3-state Potts model on the Cairo pentagonal lattice, with J₁, J₂ and J₃

The infinite Cairo pentagonal lattice has sites (0,0), (4,4) of type A and (1,−3), (−3,−1), (3,1), (−1,3) of type B, repeated with periods (8,0) and (0,8), with metric R² = x² + y². Each site has one of 3 colours s, and H = Σ J δ(sᵢ, sⱼ), counting each pair once, with couplings labelled by symmetry class.

class | R² | example | pairs per site
1 | 8 | (5,−1) to (3,1), B–B | 1/3
2 | 10 | (0,0) to (3,1), A–B | 4/3
3 | 20 | (3,1) to (−1,3), B–B | 4/3

Bound the ground-state energy per site, E₀, for (J₁, J₂, J₃) = (8, −4, 1), (12, 10, 13) and (6, 1, 4).

With spatial averages P = ⟨δ(sᵢ, sⱼ)⟩, the energy per site is E = (1/3)J₁P₁ + (4/3)J₂P₂ + (4/3)J₃P₃. An inequality that holds in every state of a small cluster can be averaged over all the cluster's symmetry images. That makes it a linear constraint on these moments in any configuration, periodic or not. Below, a, b, c, … are the values on a cluster's sites, in order, and brackets give the classes of their pairs. Each step adds a constraint that the last optimum violates, and minimizes E again. The steps were picked from a wider search, with the final certificate known.

For (8, −4, 1), E = (8/3)P₁ − (16/3)P₂ + (4/3)P₃. Term by term, E ≥ −16/3 at the moments (P₁, P₂, P₃) = (0, 1, 0).
On the right triangle a (0,0), b (3,1), c (−1,3) [ab, ac in class 2; bc in 3], weights −1, 1, 1 give ⟨Σ N²⟩ = 3 − 4P₂ + 2P₃ ≥ 1, or L₁ = 1 − 2P₂ + P₃ ≥ 0. Here N is the total weight of the sites of one colour, and 3 integers with a given sum have the least Σ N² when as equal as possible. It was −1 at the last optimum; now linear programming gives E ≥ −4 at (0, 1, 1).
On the triangle a (3,1), b (−1,3), c (1,5) [bc in 1; ab, ac in 3], weights −1, 1, 1 give ⟨Σ N²⟩ = 3 + 2P₁ − 4P₃ ≥ 1, or L₂ = 1 + P₁ − 2P₃ ≥ 0. It was −1; now E ≥ −10/3 at (0, 3/4, 1/2).
The certificate is E + 10/3 = (8/3)L₁ + (2/3)L₂ + 2P₁, in which no term is negative. From above, a search of periodic cells suggests colour 1 at (−3,−1), (0,0), (3,1), (−1,3), (7,3), (4,4); otherwise colour 2, with periods (8,8), (8,−8) (12-site cell). Per cell 0 of 4, 12 of 16 and 8 of 16 pairs are alike, which matches the optimum, so E₀ = −10/3.
Relative to the ordering energy (a uniformly random configuration’s energy minus this one’s), −4/9 + 10/3 = 26/9, the gap went 69%, 23%, 0, and dropping one constraint reopens it to 69% (L₁) or 23% (L₂). For general couplings the multipliers are −2J₂/3 on L₁, (−J₂ − 2J₃)/3 on L₂ and (J₁ + J₂ + 2J₃)/3 on P₁. Varying J₂ alone, the proof holds for −10 ≤ J₂ ≤ −2. Below −10 the structure is beaten by colour 1 everywhere, with moments (1, 1, 1). Above −2 it is beaten by colour 1 where y ≡ 0 mod 3; colour 2 for 2; otherwise colour 3 (18-site cell), with moments (0, 1/2, 0).

For (12, 10, 13), E = 4P₁ + (40/3)P₂ + (52/3)P₃. With L₁ and L₂, E ≥ 0 at (0, 0, 0).
On a (5,−1), b (0,0), c (3,1), d (−1,3), e (1,5), with [ab] for δ(a, b), add these lines, whose means follow the arrows:
  3[de] − [ac] → 2P₁
  4([bc] + [bd]) → 8P₂
  3([cd] + [ce]) → 6P₃
  2[be] − 2[ab] → 0, in a further class 4, with R² = 26
  [ae] − [ad] → 0, in a further class 7, with R² = 52
Over 3⁵ states the least sum is 1, so L₃ = −1 + 2P₁ + 8P₂ + 6P₃ ≥ 0. It was −1; now E ≥ 5/3 at (0, 1/8, 0).
On the sites of L₃, add:
  3[de] + [ac] → 4P₁
  4[bd] + 2[bc] → 6P₂
  3([cd] + [ce]) → 6P₃
  2[be] − 2[ab] → 0, in class 4
  [ae] − [ad] → 0, in class 7
Over 3⁵ states the least sum is 1, so L₄ = −1 + 4P₁ + 6P₂ + 6P₃ ≥ 0. It was −1/4; now E ≥ 26/15 at (1/10, 1/10, 0).
On a (1,−3), b (5,−1), c (0,0), d (3,1), e (−1,3), f (1,5), add:
  [bd] + [ef] → 2P₁
  2([ac] + [cd] + [ce]) → 6P₂
  2([ab] + [ad]) + [de] + [df] → 6P₃
  [bf] − [be] → 0, in class 7
Over 3⁶ states the least sum is 1, so L₅ = −1 + 2P₁ + 6P₂ + 6P₃ ≥ 0. It was −1/5; now E ≥ 2 at (1/2, 0, 0).
The certificate is E − 2 = 2L₅ + (4/3)P₂ + (16/3)P₃. Take colour 1 where x + y ≡ 4, 12 mod 16; colour 2 for 0, 6, 10; otherwise colour 3 (12-site cell). Per cell 2 of 4, 0 of 16 and 0 of 16 pairs are alike, which matches the optimum, so E₀ = 2.
Relative to the ordering energy, 104/9 − 2 = 86/9, the gap went 21%, 3.5%, 2.8%, 0, and dropping one constraint reopens it to 2.8% (L₅). As P₁ = 1/2 + (1/2)L₅ − 3P₂ − 3P₃, any configuration within ε of E₀ has 1/2 − (9/4)ε ≤ P₁ ≤ 1/2 + (1/4)ε.

For (6, 1, 4), E = 2P₁ + (4/3)P₂ + (16/3)P₃. With L₁ to L₅, E ≥ 2/9 at (0, 1/6, 0).
On the centred square a (1,−3), b (−3,−1), c (0,0), d (3,1), e (−1,3) [ac, bc, cd, ce in 2; ab, ad, be, de in 3; ae, bd in a further class 6, with R² = 40], unit weights give ⟨Σ N²⟩ = 5 + 8P₂ + 8P₃ + 4P₆ ≥ 4+4+1, or −1 + 2P₂ + 2P₃ + P₆ ≥ 0. On a (1,−3), b (−5,1), c (3,1), d (−1,3), e (1,5) [de in 1; ac, bd, cd, ce in 3; ad in 6; ab, be in 7; ae, bc in a further class 9, with R² = 64], weights −1, 1, 1, 2, 1 give ⟨Σ N²⟩ = 8 + 4P₁ + 8P₃ − 4P₆ ≥ 4+1+1, or 1 + 2P₁ + 4P₃ − 2P₆ ≥ 0. Adding these two with weights 2 and 1 cancels P₆ and leaves L₆ = −1 + 2P₁ + 4P₂ + 8P₃ ≥ 0. It was −1/3; now E ≥ 1/3 at (0, 1/4, 0).
The certificate is E − 1/3 = (1/3)L₆ + (4/3)P₁ + (8/3)P₃. Take colour 1 where y ≡ 0, 1, 7, 13, 19 mod 24; colour 2 for 3, 8, 9, 15, 20, 21; otherwise colour 3 (18-site cell). Per cell 0 of 6, 6 of 24 and 0 of 24 pairs are alike, which matches the optimum, so E₀ = 1/3.
Relative to the ordering energy, 26/9 − 1/3 = 23/9, the gap went 4.3%, 0, and dropping one constraint reopens it to 4.3% (L₆). In this structure (0,8), (0,16), (0,0), (4,12), (4,20) and (4,4) and their periodic copies can each change at no cost, and no two share a term, so the residual entropy is at least (1/3) ln 2 per site.

The searches whose results were kept took 0.1 s.